Casimir bounds for Fe₇Cr₇ as a ring of 7 with a dangling site on each vertex

Sites 1…7 are Fe³⁺ (s = 5/2); sites 8…14 are Cr³⁺ (s = 3/2). H = Σ J Sᵢ·Sⱼ over 14 bonds (model values, cm⁻¹):
J = 20 on 1–2, 1–7, 2–3, 3–4, 4–5, 5–6, 6–7
J = 12 on 1–8, 2–9, 3–10, 4–11, 5–12, 6–13, 7–14
Bound E₀, the lowest of its 4.6×10⁹ energies, by splitting H into solvable pieces.

Bounds, including those in the coupled state's steps, are rounded outwards (lower ones down, upper ones up). Gaps, the slack and its shares come from the printed numbers.

If H is a sum of pieces, E₀ is at least the sum of their lowest eigenvalues. S(A) sums the spins on the sites A, so S(A)² = Σ s(s+1) + 2Σ Sᵢ·Sⱼ. Two such spins of sizes a and b, coupled to c (written a ⊗ b → c), have S(A)·S(B) = [c(c+1) − a(a+1) − b(b+1)]/2. Images are under the 14 symmetries generated by (2 7)(3 6)(4 5)(9 14)(10 13)(11 12) and (1 2 3 4 5 6 7)(8 9 10 11 12 13 14).

Minimizing each bond, E₀ ≥ −7×20×(5/2)×(5/2 + 1) − 7×12×(3/2)×(5/2 + 1) = −1666. That would need S₁·S(2,7,8) = −2×8.75 − 5.25 = −22.75, below its minimum −18.75.

A star is a site with some of its neighbours. A linear program shares the couplings among stars:
  10 S₁·S(2,7,8) ≥ −10×(5/2)×(13/2 + 1) = −187.5 [7 images]
  2 S₁·S₈ ≥ −2×(3/2)×(5/2 + 1) = −10.5; likewise S₂·S₉, S₃·S₁₀, S₄·S₁₁, S₅·S₁₂, S₆·S₁₃ and S₇·S₁₄
Pairs in several pieces get their full J: 2×10 = 20 on 1–2; 10 + 2 = 12 on 1–8 (and pairs equivalent by symmetry). So E₀ ≥ −7×187.5 − 7×10.5 = −1386.

S(A)², S(B)² and S(A)·S(B) commute, so mixed pieces are solvable too, bonded or not:
  −0.9 S(1,2)·S(3,4,6,7) + 0.6 S(1,2)² + 0.25 S(3,4,6,7)² is least at 5 ⊗ 9 → 14: −0.9×45 + 0.6×30 + 0.25×90 = 0 [7 images]
  −0.1 S(1,2,5)·S(3,4,7) + 0.05 S(1,2,5)² + 0.05 S(3,4,7)² is least at 1/2 ⊗ 1/2 → 1: −0.1×0.25 + 0.05×0.75 + 0.05×0.75 = 0.05 [7 images]
  9.85 S₁·S(2,7,8) + 1.8 S(2,7,8)² is least at 5/2 ⊗ 13/2 → 4: 9.85×(−18.75) + 1.8×48.75 = −96.9375 [7 images]
  2.15 S₁·S₈ ≥ −2.15×(3/2)×(5/2 + 1) = −11.2875; likewise S₂·S₉, S₃·S₁₀, S₄·S₁₁, S₅·S₁₂, S₆·S₁₃ and S₇·S₁₄
  −3.6 S₁·S₉ ≥ −3.6×(5/2)×(3/2) = −13.5 [14 images]
Pairs in several pieces get their full J: 2×9.85 + 1.2 + 2×0.5 + 2×0.1 − 3×0.1 − 2×0.9 = 20 on 1–2; 3.6 + 0.5 − 5×0.1 − 4×0.9 = 0 on 1–3; 3×0.5 + 4×0.1 − 0.1 − 2×0.9 = 0 on 1–4; 9.85 + 2.15 = 12 on 1–8; 3.6 − 3.6 = 0 on 1–9 (and pairs equivalent by symmetry). Subtract the squares' s(s+1) terms, 42.7×8.75 + 12.6×3.75 = 420.875. So E₀ ≥ 7×0.05 − 7×96.9375 − 7×11.2875 − 14×13.5 − 420.875 = −1367.1.

Any state's mean energy bounds E₀ from above. A collinear state with 2, 4, 6, 7, 8, 10, 12 down frustrates 6–7 and gives −6×125 − 7×45 + 125 = −940. In a coupled state Sᵢ acts as gᵢS(A) (projection theorem), with g = 1 at first. Joining A to B adds the energy K times the product S(A)·S(B), where K = Σ J gᵢgⱼ over the bonds between them:
  Align S(1,14) to 4: g = 3/8 for s = 3/2 and 5/8 for s = 5/2.
  Align S(2,8,10) to 11/2: g = 3/11 for s = 3/2 and 5/11 for s = 5/2.
  Align S(3,9,11) to 11/2: g = 3/11 for s = 3/2 and 5/11 for s = 5/2.
  Align S(5,13) to 4: g = 3/8 for s = 3/2 and 5/8 for s = 5/2.
  Align S(6,12) to 4: g = 3/8 for s = 3/2 and 5/8 for s = 5/2.
  S(3,9,11) with S₄, 11/2 ⊗ 5/2 → 3: product (12 − 35.75 − 8.75)/2 = −16.25, K = 20×(5/11) + 12×(3/11) = 136/11, energy −2210/11; g scales by (35.75 − 16.25)/12 = 13/8 and −5/8.
  S(2,8,10) with S(3,4,9,11), 11/2 ⊗ 3 → 5/2: product (8.75 − 35.75 − 12)/2 = −19.5, K = 20×(5/11)×(65/88) + 12×(39/88)×(5/11) + 12×(3/11)×(65/88) = 2795/242, energy < −225.21; g scales by (35.75 − 19.5)/8.75 = 13/7 and −6/7.
  S(1,14) with S(2,3,4,8,9,10,11), 4 ⊗ 5/2 → 3/2: product (3.75 − 20 − 8.75)/2 = −12.5, K = 20×(5/8)×(65/77) + 12×(39/77)×(5/8) = 1105/77, energy < −179.38; g scales by (20 − 12.5)/3.75 = 2 and −1.
  S(1,2,3,4,8,9,10,11,14) with S₇, 3/2 ⊗ 5/2 → 1: product (2 − 3.75 − 8.75)/2 = −5.25, K = 20×(5/4) + 12×(3/4) = 34, energy −178.5; g scales by (3.75 − 5.25)/2 = −3/4 and 7/4.
  S(1,2,3,4,7…11,14) with S(5,13), 1 ⊗ 4 → 5: product (30 − 2 − 20)/2 = 4, K = 20×(45/112)×(5/8) = 1125/224, energy 1125/56; g scales by (2 + 4)/30 = 1/5 and 4/5.
  S(1…5,7…11,13,14) with S(6,12), 5 ⊗ 4 → 1: product (2 − 30 − 20)/2 = −24, K = 20×(1/2)×(5/8) + 12×(3/8)×(1/2) + 20×(7/20)×(5/8) + 12×(3/10)×(5/8) = 15.125, energy −363.
So E₀ ≤ −2210/11 − 225.21 − 179.38 − 178.5 + 1125/56 − 363 < −1126.9, with S = 1.

method | certified E₀ | relative gap to −1262.6
14 bonds | ≥ −1666.0 | 32%
+ 28 stars | ≥ −1386.0 | 9.8%
42 pieces as above | ≥ −1367.1 | 8.3%
best mixed pieces found on pairs, ≤ 6 connected sites, stars or bicliques (<0.1 s) | ≥ −1365.6 | 8.2%
SDP, ⟨O†O⟩ ≥ 0 for O linear in the spins (10 moments, <0.1 s) | ≥ −1584.9 | 26%
SDP, O quadratic (344 moments, 0.4 s) | ≥ −1274.6 | 0.95%
collinear | ≤ −940.0 | 26%
coupled | ≤ −1126.9 | 11%
matrix-product state (80 multiplets kept, S = 0, 2 s) | ≤ −1262.6 | 0

Uncertified ⟨Sᵢ·Sⱼ⟩, averaged over images, in the matrix-product state (coupled state in brackets): −6.36 (−5.55) on 1–2, −4.44 (−4.17) on 1–8. The last split's slack, −1262.6 + 1367.1 = 104.5, divides among its pieces by how far their means in that state (from unrounded correlations) exceed their minima:
piece | mean | minimum | share with images
−0.9 S(1,2)·S(3,4,6,7) + 0.6 S(1,2)² + 0.25 S(3,4,6,7)² | 5.8 | 0 | 39%
−3.6 S₁·S₉ | −11.87 | −13.5 | 22%
9.85 S₁·S(2,7,8) + 1.8 S(2,7,8)² | −93.8 | −96.9375 | 21%
2.15 S₁·S₈ | −9.54 | −11.2875 | 12%
−0.1 S(1,2,5)·S(3,4,7) + 0.05 S(1,2,5)² + 0.05 S(3,4,7)² | 1.06 | 0.05 | 7%
Rounding makes the shares total 101%.